Delsarte–Yudin bounds for 88 particles on the sphere S²¹ with the Yukawa repulsion exp(−2r)/r

N = 88 classical particles lie on the unit sphere in ℝ²², and r is the chord between two. The energy E sums exp(−2r)/r over all 3828 pairs, and E₀ is its minimum.

Bounds are rounded outwards (lower ones down, upper ones up). Gaps come from the printed bounds.

Write exp(−2r)/r as f(t), with t = x·y = 1 − r²/2. The zonal polynomials of S²¹ are P₁ = t, P₂ = (22t² − 1)/21, P₃ = (8t³ − t)/7, P₄ = (208t⁴ − 48t² + 1)/161, … By the addition theorem, each structure factor S_k = 1 + (1/44) Σ_pairs P_k(t) is a sum of squares. For h = Σ c_k P_k,
E = 3872 c₀ − 44 h(1) + Σ_pairs (f − h) + 44 Σ_(k≥1) c_k S_k,
so E₀ ≥ 3872 c₀ − 44 h(1) if h ≤ f and c₁, c₂, … ≥ 0.

Where should h touch f? The uniform moments are ⟨t^j⟩ = 0, 1/22, 0, 1/176, … If S₁ to S_m vanished, a particle's 87 partners would have Σ t^j = 88⟨t^j⟩ − 1 = −1, 3, −1, −1/2, … up to j = m. Rule m, the Gauss or Radau quadrature for these sums, puts w partners at each root t of a polynomial. As f's derivatives are nonnegative, its Hermite interpolant there is an h ≤ f. Each has c_k ≥ 0, and proves E₀ ≥ 44 Σ w f. The last column is the rule's own 1 + Σ w P_(m+1)(t), which no real configuration can make negative. All entries are calculated from the unrounded t and w.
m | polynomial | t (w) | f(t) | lower bound | S_(m+1)
1 | 87t + 1 | −0.011 (87) | 0.04089 | 156.5 | −3.1
2 | (t + 1)(43t − 1) | −1 (2.95), 0.023 (84.05) | 0.009158, 0.04371 | 162.83 | −2.2
3 | 65t² + 21t − 2 | −2/5 (16.13), 1/13 (70.87) | 0.02104, 0.04861 | 166.497 | 1.2
At m = 4 the rule needs w = −8.5 at t = −1. Rule 3 has S₅ = 1.3, S₆ = 0.93, S₇ = 0.95, S₈ = 1.0, S₉ = 1.0, and nothing negative up to k = 16, so by duality those degrees add nothing.

For an explicit h of degree 3, round the nodes to −0.4, −0.4, 0.1, 0.1 (doubled where h is tangent). Calculated unrounded and shown to 6 decimals, f's divided differences are
order 0: 0.021037, 0.021037, 0.050937, 0.050937
order 1: 0.032658, 0.059798, 0.10423
order 2: 0.05428, 0.088863
order 3: 0.069166
h = 0.021037 + 0.032658(t + 0.4) + 0.05428(t + 0.4)² + 0.069166(t + 0.4)²(t − 0.1)
= 0.041679 + 0.081615t + 0.102697t² + 0.069166t³
= 0.046347 + 0.090261 P₁ + 0.098029 P₂ + 0.06052 P₃.
Here f − h = (t + 0.4)²(t − 0.1)² f⁽⁴⁾(ξ)/24 ≥ 0, h(1) = 0.295157 and E₀ ≥ 166.46.

The best of 559 numerical descents has, numerically, 6 kinds of site (40 + 24 + 12 + 8 + 2 + 2), with t from −0.624 to 0.262. Its verified energy gives 166.497 ≤ E₀ ≤ 166.916. Random positions average 180.82, so the correlation energy (the amount that the upper bound saves) is 13.90. Relative to the correlation energy, the gap is 75% at degree 1, 29% at 2 and 3.0% at 3.

Of the remaining gap of 0.419, Σ (f − h) supplies 98.2% (all shares are uncertified, and from unrounded values). Here the trial's pairs are assigned to the relaxed optimum's nearest shell in t:
r | partners, relaxed | partners, trial | share of gap
1.359 | 70.9 | 75.32 | 80.8%
1.673 | 16.1 | 11.68 | 17.4%
The S_k supply 1.8%. Forbidding P_k at degree 3 adds the last column to the relative gap. A 0 means zero within the solvers' tolerance.
k | c_k | relaxed S_k | trial S_k | share of gap | loss
1 | 0.0895 | 0 | 4.9×10⁻⁸ | under 0.1% | 608%
2 | 0.0956 | 0 | 0.0012 | 1.2% | 72%
3 | 0.0574 | 0 | 0.00094 | 0.6% | 26%

No slack term can exceed the gap, so a ground state has every r ≥ 0.53 (by interval bounds on the last f − h; the trial's least is 1.215) and S₁ ≤ 0.419/(44c₁) ≤ 0.11, or |Σx| ≤ 3.2.